How much do the electrons of the fermium atom repel?

The fermium atom has 100 electrons and a fixed nucleus, with H = Σᵢ(−½∇ᵢ² − 100/rᵢ) + W (continuum, nonrelativistic, atomic units), where W sums 1/rᵢⱼ over 4950 pairs. Bound ⟨W⟩ and ⟨Σ1/rᵢ⟩ in an exact ground state, of energy E.

Bounds are rounded outwards (lower ones down, upper ones up). The gap and percentages come from the printed numbers.

The Hartree–Fock determinant [Rn] 5f¹³ 7s ³F° gives E ≤ −31282. So for any number t, a lower bound L on H + tW gives, in the ground state, t⟨W⟩ ≥ L − E ≥ L + 31282. Smearing the 100 electrons to Gaussians of width s lowers their repulsion, and their difference from a screening charge (charges q shaped like exp(−r²/a²)) has a positive Coulomb energy. Dropping that square gives Onsager's inequality W ≥ Σᵢu(rᵢ) − D, with u(r) = maxₛ[Σq erf(r/√(a² + s²))/r − 1/(√(2π)s)] and D = ΣΣqq′/√(π(a² + a′²)). That leaves independent electrons, whose lowest levels we add up. At t = 0, (q, a) = (3.8, 0.021), (15.7, 0.079), (38.4, 0.24), (39.8, 0.79) gives D ≤ 12162.17 (the unrounded sum of self-energies near 274, 1245, 2451, 800 and cross terms near 824, 683, 216, 2692, 888, 2089). At a few radii, with one term for each Gaussian and the smeared electron's self-energy last, adding the terms as rounded:

r | best s | u(r) | screened charge 100 − ru
0.01 | 0.011 | 171 + 221 + 180 + 57 − 36 = 593 | 94.1
0.03 | 0.016 | 113 + 210 + 179 + 57 − 25 = 534 | 84.0
0.1 | 0.034 | 38.0 + 141.3 + 169.1 + 56.5 − 11.7 = 393.2 | 60.7
0.3 | 0.081 | 12.7 + 52.3 + 116.0 + 54.0 − 4.9 = 230.1 | 31.0
1 | 0.28 | 3.80 + 15.70 + 38.40 + 36.16 − 1.42 = 92.64 | 7.4
3 | 1.2 | 1.27 + 5.23 + 12.79 + 13.22 − 0.33 = 32.18 | 3.5
10 | 4.2 | 0.380 + 1.569 + 3.837 + 3.976 − 0.095 = 9.667 | 3.3

Lower bounds on the filled levels of −½∇² − 100/r + u are 1s² −4422.67, 2s² −785.63, 2p⁶ −764.32, 3s² −205.19, 3p⁶ −194.06, 3d¹⁰ −172.76, 4s² −54.44, 4p⁶ −49.06, 4d¹⁰ −38.85, 4f¹⁴ −24.54, 5s² −12.11, 5p⁶ −9.86, 5d¹⁰ −5.81, 6s² −1.91, 6p⁶ −1.38, 5f¹⁴ −0.98, so E ≥ −19607.46 − 12162.17 ≥ −31770. That gap, 488 or 1.6% of the upper bound's size, gets divided by t, so t can't be small, while a large t distorts the atom.

The ground state's kinetic energy is |E| (virial theorem), so rescaling it gives the sharper 2|E| − t⟨W⟩ ≤ 2√(|E||L|). As |E| − √(|E||L|) grows with |E| here, 31282 may stand for |E|. The table shows both versions.

t | L | ⟨W⟩, plain | ⟨W⟩, rescaled
−1 | −48000 | ≤ 16718 | ≤ 14936
−0.7 | −42222 | ≤ 15629 | ≤ 14460
−0.5 | −38776 | ≤ 14988 | ≤ 14185
−0.3 | −35672 | ≤ 14634 | ≤ 14154
−0.2 | −34274 | ≤ 14960 | ≤ 14619
−0.15 | −33614 | ≤ 15547 | ≤ 15268
−0.07 | −32603 | ≤ 18872 | ≤ 18677
0.07 | −31000 | ≥ 4028 | ≥ 4037
0.15 | −30201 | ≥ 7206 | ≥ 7270
0.2 | −29734 | ≥ 7740 | ≥ 7838
0.3 | −28868 | ≥ 8046 | ≥ 8208
0.5 | −27384 | ≥ 7796 | ≥ 8055
0.7 | −26176 | ≥ 7294 | ≥ 7619

At t = −0.3, with u and D multiplied by 0.7, (q, a) = (2.8, 0.018), (10.5, 0.059), (30.9, 0.16), (55.5, 0.44) gives 0.7D ≤ 10777.45 (the unrounded sum of self-energies near 122, 522, 1666, 1955 and cross terms near 376, 424, 279, 1503, 1037, 2893) and, per electron, the lower bounds 1s² −4550.54, 2s² −883.36, 2p⁶ −867.47, 3s² −274.61, 3p⁶ −265.82, 3d¹⁰ −249.01, 4s² −103.18, 4p⁶ −98.47, 4d¹⁰ −89.45, 4f¹⁴ −76.64, 5s² −46.19, 5p⁶ −43.83, 5d¹⁰ −39.37, 5f¹⁴ −33.24, 5g⁸ −26.01, so H + tW ≥ −24894.00 − 10777.45 ≥ −35672. Hence ⟨W⟩ ≤ 2(31282 − √(31282 × 35672))/(−0.3) ≤ 14154.

At t = 0.3, with u and D multiplied by 1.3, (q, a) = (4.2, 0.023), (16.3, 0.086), (36.1, 0.28), (21.3, 0.94) gives 1.3D ≤ 11359.87 (the unrounded sum of self-energies near 398, 1602, 2414, 250 and cross terms near 1128, 792, 140, 2947, 540, 1150) and, per electron, the lower bounds 1s² −4338.43, 2s² −726.55, 2p⁶ −700.43, 3s² −170.33, 3p⁶ −157.48, 3d¹⁰ −132.90, 4s² −35.83, 4p⁶ −30.23, 4d¹⁰ −19.79, 4f¹⁴ −5.75, 5s² −4.86, 5p⁶ −3.02, 5d¹⁰ −0.12, 20 at the edge of the continuum −0.01, 6s² −0.01, so H + tW ≥ −17507.78 − 11359.87 ≥ −28868. Hence ⟨W⟩ ≥ 2(31282 − √(31282 × 28868))/0.3 ≥ 8208.

So 8208 ≤ ⟨W⟩ ≤ 14154, around the determinant's 11728. The width is 51% of that value and 12 times the energy gap, and rescaling removed 9.7% of the plain interval. The virial theorem also gives 100⟨Σ1/rᵢ⟩ = ⟨W⟩ + 2|E|, so ⟨Σ1/rᵢ⟩ is between (8208 + 62564)/100 ≥ 707 and (14154 + 63540)/100 ≤ 777. The determinant has 2 × 99.4 + 2 × 23.7 + 6 × 23.7 + 2 × 9.4 + 6 × 9.4 + 10 × 9.3 + 2 × 4.3 + 6 × 4.3 + 10 × 4.1 + 14 × 3.9 + 2 × 2.1 + 6 × 2.0 + 10 × 1.7 + 13 × 1.3 + 2 × 0.8 + 6 × 0.7 + 1 × 0.2 ≈ 743, subshell by subshell. The ratio of repulsion to nuclear attraction, ⟨W⟩/(⟨W⟩ + 2|E|), lies between 0.114 and 0.185, where Thomas–Fermi theory has 1/7.